Bounds from closed walks for the Hubbard model on a two-dimensional net with four-rings, hexagons and three sites per cell at n = 1

Spin-½ electrons move on an infinite two-dimensional lattice with sites A, B and C in each cell. Each cell's bonds, with the far end's cell offset in brackets, are of four types:
  α: A–C, with t = 1
  β: A–A(1,0), with t = 1
  γ: C–C(1,0), with t = 1
  δ: A–B, A–B(1,1), with t = 1.5
Coordination numbers are 5 for A, 2 for B, and 3 for C.

  H = −Σ_bonds t T_ij + Σ_sites U d_i,

with T_ij = Σ_σ (c†_iσ c_jσ + h.c.), n_i = n_i↑ + n_i↓ and d_i = n_i↑ n_i↓. Here U = 8. There is n = 1 electron per site, and e is the ground-state energy per site. What do closed walks prove about e and ⟨d⟩?

Bounds are rounded outwards (lower ones down, upper ones up). Gaps come from the printed bounds, as does the percentage after “at least”, which is rounded down.

The Langer–Mattis bound. The lattice is bipartite, so averaging over particle–hole conjugation makes every ⟨n_iσ⟩ = ½. Then b_iσ = (2n_i,−σ − 1)c_iσ has {b, b†} = 1 and ⟨{c, b†}⟩ = 0, so c and b obey Pauli's principle as two orbitals would. Since d = (c†b + b†c)/4 + n_σ/2, H is quadratic in them apart from U/4 per site, and a level ε of the hopping matrix gives the block [[ε, 1], [1, 0]] for each spin. Filling the negative levels gives
  e ≥ 2 − avg √(ε² + 4),
where avg is the mean over that matrix's spectrum. The Fermi sea in a staggered magnetic field ±Δ has ⟨d_i⟩ = ¼ − m_i², m_i being its staggered shift of ⟨n_i↑⟩. With |U|m² ≥ 2Δm − Δ²/|U|,
  e ≤ 2 + Δ²/8 − avg √(ε² + Δ²).

At wave vector k the levels solve ε³ + (4 cos k₁)ε² − (3.5 − 2 cos 2k₁ + 4.5 cos(k₁ + k₂))ε − 9 cos k₁ − 4.5 cos k₂ − 4.5 cos(2k₁ + k₂) = 0. Let w count the walks of j steps to each site, weighted by the product of their t. Then Σw², averaged over the start, is M_2j = avg ε^2j.
  From A, by j:
    1: 1.5 on B, B(1,1); 1 on A(−1,0), C, A(1,0). Σw² = 7.5.
    2: 7.5 on A; 2.25 on A(−1,−1), A(1,1); 2 on C(−1,0), C(1,0); 1.5 on B(−1,0), B(0,1), B(1,0), B(2,1); 1 on A(−2,0), A(2,0). Σw² = 85.375.
    3: 15 on A(−1,0), A(1,0); 14.625 on B, B(1,1); 11.5 on C; 4.5 on A(−2,−1), A(0,−1), A(0,1), A(2,1); 3.375 on B(−1,−1), B(2,2); 3 on C(−2,0), C(2,0); 2.25 on C(−1,−1), C(1,1); 1.5 on B(−2,0), B(−1,1), B(2,0), B(3,1); 1 on A(−3,0), A(3,0). Σw² = 1152.9375.
  From B, by j:
    1: 1.5 on A(−1,−1), A. Σw² = 4.5.
    2: 4.5 on B; 2.25 on B(−1,−1), B(1,1); 1.5 on A(−2,−1), C(−1,−1), A(−1,0), A(0,−1), C, A(1,0). Σw² = 43.875.
    3: 14.625 on A(−1,−1), A; 4.5 on B(−1,0), B(1,0); 3.375 on A(−2,−2), A(1,1); 3 on C(−2,−1), C(−1,0), C(0,−1), C(1,0); 2.25 on B(−2,−1), B(0,−1), B(0,1), B(2,1); 1.5 on A(−3,−1), A(−2,0), A(1,−1), A(2,0). Σw² = 556.3125.
    4: 43.875 on B; 29.25 on 4 sites; 27 on B(−1,−1), B(1,1); 20.625 on C(−1,−1), C; 6.75 on 4 sites; 5.0625 on B(−2,−2), B(2,2); 4.5 on 6 sites; 3.375 on C(−2,−2), C(1,1); 2.25 on 4 sites; 1.5 on 4 sites. Σw² ≈ 8063.1.
  From C, by j:
    1: 1 on C(−1,0), A, C(1,0). Σw² = 3.
    2: 3 on C; 2 on A(−1,0), A(1,0); 1.5 on B, B(1,1); 1 on C(−2,0), C(2,0). Σw² = 23.5.
    3: 11.5 on A; 6 on C(−1,0), C(1,0); 3 on A(−2,0), B(−1,0), B(0,1), B(1,0), A(2,0), B(2,1); 2.25 on A(−1,−1), A(1,1); 1 on C(−3,0), C(3,0). Σw² = 270.375.
    4: 29.5 on A(−1,0), A(1,0); 23.5 on C; 20.625 on B, B(1,1); 10 on C(−2,0), C(2,0); 6.75 on 4 sites; 4.5 on 4 sites; 4 on A(−3,0), A(3,0); 3.375 on B(−1,−1), B(2,2); 2.25 on C(−1,−1), C(1,1); 1 on C(−4,0), C(4,0). Σw² = 3673.6875.
Carried on to j = 6, this gives M_2 = (7.5 + 4.5 + 3)/3 = 5, M_4 = (85.375 + 43.875 + 23.5)/3 = 611/12, M_6 = 659.875, M_8 ≈ 9620.0, M_10 ≈ 150150 and M_12 ≈ 2449100. Numbers marked ≈ are rounded from exact fractions, which the later steps use.

In x = ε², the square root has negative even derivatives and positive odd ones. So Gauss's quadrature overestimates its mean, and Radau's, with an extra node at x = 0, underestimates it.
  One Gauss node, at M_2: e ≥ 2 − √(5 + 4) ≥ −1.0000.
  One Radau node, at M_4/M_2 = 611/60 with weight M_2²/M_4 = 300/611, and Δ = 3.5: 2 + 1.53125 − (311/611) × 3.5 − (300/611)√(611/60 + 12.25) gives e ≤ −0.5758.
More nodes are zeros of the orthogonal polynomials P_(j+1) = εP_j − a_j P_(j−1), with a_j = 5, 311/60, 101789/18660, ≈4.8768, ≈5.1748, ≈4.8162. An equation with ≈ has rounded coefficients, and the nodes solve the exact one. Each sum is of weight × square root, and its bound is certified from unrounded values.
  Gauss, to M_6: 3732x² − 58362x + 101789 = 0 at 1.99984 and 13.63842; 0.74222 × 2.44946 + 0.25778 × 4.19981 ≈ 2.90067, so e ≥ −0.9007.
  Radau, to M_8, Δ = 3.5: x² − 20.515x + 76.937 ≈ 0 at 4.93962 and 15.57545; 0.32856 × 3.50000 + 0.51317 × 4.14604 + 0.15827 × 5.27498 ≈ 4.11245, so e ≤ −0.5812.
  Gauss, to M_10: x³ − 25.69x² + 157.86x − 141.14 ≈ 0 at 1.07392, 7.82911 and 16.78681; 0.55833 × 2.25254 + 0.33646 × 3.43935 + 0.10521 × 4.55926 ≈ 2.89454, so e ≥ −0.8946.
  Radau, to M_12, Δ = 3.5: x³ − 30.506x² + 256.67x − 511.68 ≈ 0 at 2.89541, 10.08173 and 17.52888; 0.23793 × 3.50000 + 0.45205 × 3.89171 + 0.23407 × 4.72565 + 0.07595 × 5.45700 ≈ 4.11259, so e ≤ −0.5813.
Walks of 16 steps give −0.8940 ≤ e ≤ −0.5813, and of 24 or 32 steps give −0.8939 ≤ e ≤ −0.5813, in <0.1 s. By Radau's rule the lower formula is at most −0.8938.

Anderson's bound instead spreads one cell of H − μN over equivalent terms of an operator h on the sites A00 C00 A10 B10 C10 C20, numbered from 1, and takes its lowest level over all particle numbers. Sites are named by position, so B10 is site B of cell (1,0). The best weights, at μ = 4, round to
  h = −0.02 T_12 − 0.98 T_35 − T_13 − 0.51 T_25 − 0.49 T_56 − 3 T_34 − 0.07 d_1 + 8.07 d_3 + 8 d_4 + 0.58 d_2 + 6.98 d_5 + 0.44 d_6 + 0.04 n_1 − 4.04 n_3 − 4 n_4 − 0.29 n_2 − 3.49 n_5 − 0.22 n_6.
With 0, 1, 2, … electrons the lowest levels are about 0.00, −7.23, −12.13, −15.23, −15.84, −16.015, −16.012, −16.005, −15.83, −15.22, −12.12, −7.22, 0.00. The proved minimum gives e ≥ [−16.0148 + 4 × 3]/3 ≥ −1.3383. A separate certificate, not shown, has less rounded coefficients, and its own minimum over all particle numbers gives −1.3371.
Below, U varies, and the best bounds' gap is relative to |upper bound|.
U | Langer–Mattis | cluster | upper bound | gap
2 | −1.5101 | −2.2132 | −1.4005 | 7.8%
4 | −1.2401 | −1.8505 | −0.9942 | 25%
8 | −0.8939 | −1.3371 | −0.5813 | 54%
16 | −0.5520 | −0.8103 | −0.3064 | 80%
32 | −0.3012 | −0.4336 | −0.1554 | 94%
The cluster is better in no row. At large U the two formulas tend to −10/|U| and −5/|U|.

At U = 8, a matrix-product state of bond dimension 120 on independent strips improves the upper bound to −0.6045, so at least 7% of the gap between the two 32-step bounds lies on the upper side. Thus −0.8939 ≤ e ≤ −0.6045. The lower bound comes from walks of 32 steps, by a separate certificate that is not shown. Since e is concave in U with slope ⟨d⟩, the chord to U = 32 gives ⟨d⟩ ≥ (−0.3012 + 0.6045)/24 ≥ 0.012, and that to U = 2 gives ⟨d⟩ ≤ (−0.6045 + 1.5101)/6 ≤ 0.151. Uncertified, the lower formula's slope is 0.065, and the best trial state has 0.059.